Sturmian bounds for H₉⁸⁺ as a capped square prism

Nuclei 1–4 (charge 1) are at height z = 0.8, 1.4 from the z axis, at azimuths 0°, 90°, 180° and 270°; nuclei 5–8 (charge 1) are at height z = −0.8, 1.4 from the z axis, at azimuths 0°, 90°, 180° and 270°; nucleus 9 (charge 1) is at (0,0,2.4). They are held fixed. An electron in ℝ³, at distances r₁, …, r₉ from them, has H = −½Δ − 1/r₁ − … − 1/r₉ in atomic units. We enclose its ground energy E.

Bounds are rounded outwards (lower ones down, upper ones up), and the ratios Mv/v up for E's lower bound and down for its upper one. Gaps and percentages of −E come from the printed bounds.

The point group C₄v makes the sites within {1–4} and {5–8} equivalent. The table gives the distances Rᵢⱼ, the potential of the other charges Zⱼ, and ⟨H⟩ (rounded up) in each nucleus's own 1s orbital. Distances, overlaps and matrices are shown rounded, but used unrounded.
site | to 1–4 | to 5–8 | to 9 | Σ Zⱼ/Rᵢⱼ | 1s energy
1 | 1.98 (×2), 2.8 | 1.6, 2.55 (×2), 3.22 | 2.13 | 3.56 | −3.88
5 | 1.6, 2.55 (×2), 3.22 | 1.98 (×2), 2.8 | 3.49 | 3.37 | −3.72
9 | 2.13 (×4) | 3.49 (×4) | – | 3.03 | −3.43
Site 1 gives E ≤ −3.88, and merging all 9 units of charge gives E ≥ −40.5.

In the inner product of −½Δ + k²/2, k/rᵢ = Σₙ Pᵢₙ/n, where Pᵢₙ projects on the n² Sturmians of shell n about site i (hydrogen orbitals, all with exponent k). So H ≥ −k²/2 exactly when K = Σ ZᵢPᵢₙ/n is at most k (Birman–Schwinger). Past shell N, replacing 1/n by 1/(N+1) raises K and gives a lower bound on E, while replacing it by 0 gives an upper bound. As Σₙ Pᵢₙ = 1, either leaves a finite matrix.

For N = 1, K ≤ 4.5 + ½Σ ZᵢPᵢ₁, and that sum's nonzero eigenvalues are those of Mᵢⱼ = S(Rᵢⱼ)Zⱼ, with the overlap S(R) = (1+kR)e^(−kR). For a positive v, the top one lies between the least and greatest (Mv)ᵢ/vᵢ (Collatz–Wielandt). At k = 5.1, S(1.6) = 0.0026 and the rest are under 0.0005. With v = 1 the greatest ratio is 1.004. So K ≤ 4.5 + 1.004/2 ≤ 5.1, and E ≥ −13.005.
For the upper bound, K ≥ Σ ZᵢPᵢ₁. At k = 1.73, S(1.6) = 0.237, S(1.98) = 0.144, S(2.13) = 0.118, S(2.55) = 0.066, S(2.8) = 0.046, S(3.22) = 0.025 and S(3.49) = 0.017. Here are M, with its columns summed over equivalent sites, and a v:
M | 1–4 | 5–8 | 9 | v | Mv/v
1 | 1.334 | 0.394 | 0.118 | 2 | 1.786
5 | 0.394 | 1.334 | 0.017 | 2 | 1.736
9 | 0.473 | 0.067 | 1 | 1 | 2.079
So K reaches 1.736 ≥ 1.73, and E ≤ −1.49645.

More shells, with k tuned, give these bounds in interval arithmetic. Only functions invariant under C₄v are needed, as the ground state is positive.
N | functions | tail 9/(N+1) | lower | upper | gap/(−E) | time
1 | 3 | 9/2 | −12.6 | −1.5 | 239% | 20 ms
2 | 11 | 3 | −6.83 | −2.50 | 93% | 10 ms
3 | 26 | 9/4 | −5.10 | −3.47 | 35% | 10 ms
4 | 50 | 9/5 | −4.75 | −4.20 | 12% | 20 ms
6 | 136 | 9/7 | −4.672 | −4.624 | 1.0% | 40 ms
8 | 286 | 1 | −4.662 | −4.643 | 0.41% | 90 ms
12 | 852 | 9/13 | −4.6571 | −4.6522 | 0.11% | 0.9 s
16 | 1892 | 9/17 | −4.6561 | −4.6540 | 0.045% | 7.2 s
From N = 8 to 16 the gap falls like N^−3.2. The upper bound passes site 1's −3.88 by N = 4. An uncertified Ritz calculation in 423 Gaussians gives −4.6553.

A cut only misprices the weight beyond it. Here, uncertified, are the N = 16 trial state's weights ⟨Pᵢₙ⟩ in percent, the Gaussians' ⟨1/rᵢ⟩ = −∂E/∂Zᵢ, and the same derivative of the N = 2 lower bound.
site | n=1 | 2 | 3 | 4 | 5 | 6 | n>6 | ⟨1/rᵢ⟩ | at N=2
1 | 8.0 | 19.0 | 29.7 | 26.9 | 12.1 | 2.4 | 1.9 | 0.643 | 1.48
5 | 4.6 | 13.6 | 26.8 | 30.2 | 17.6 | 4.8 | 2.4 | 0.562 | 1.46
9 | 1.5 | 6.5 | 19.3 | 31.9 | 26.3 | 10.2 | 4.3 | 0.460 | 1.22
So ⟨−½Δ⟩ ≈ −4.655 + 4×0.643 + 4×0.562 + 0.460 ≈ 0.63. Cutting only some sites from 12 shells to 2 drops the lower bound from −4.658 to −5.322 for {5–8} (14% of −E), −5.121 for {1–4} (9.9%) and −4.832 for {9} (3.7%).

Taking one nucleus away, with the others fixed, releases its repulsion less the rise in E:
removed | N | new E | repulsion lost | net energy released
1 | 8 | [−4.119, −4.100] | [3.5584, 3.5585] | [3.002, 3.024]
5 | 8 | [−4.169, −4.151] | [3.3743, 3.3744] | [2.869, 2.890]
9 | 16 | [−4.2296, −4.2276] | [3.0266, 3.0267] | [2.5981, 2.6023]
Losing nucleus 1 provably releases most among these.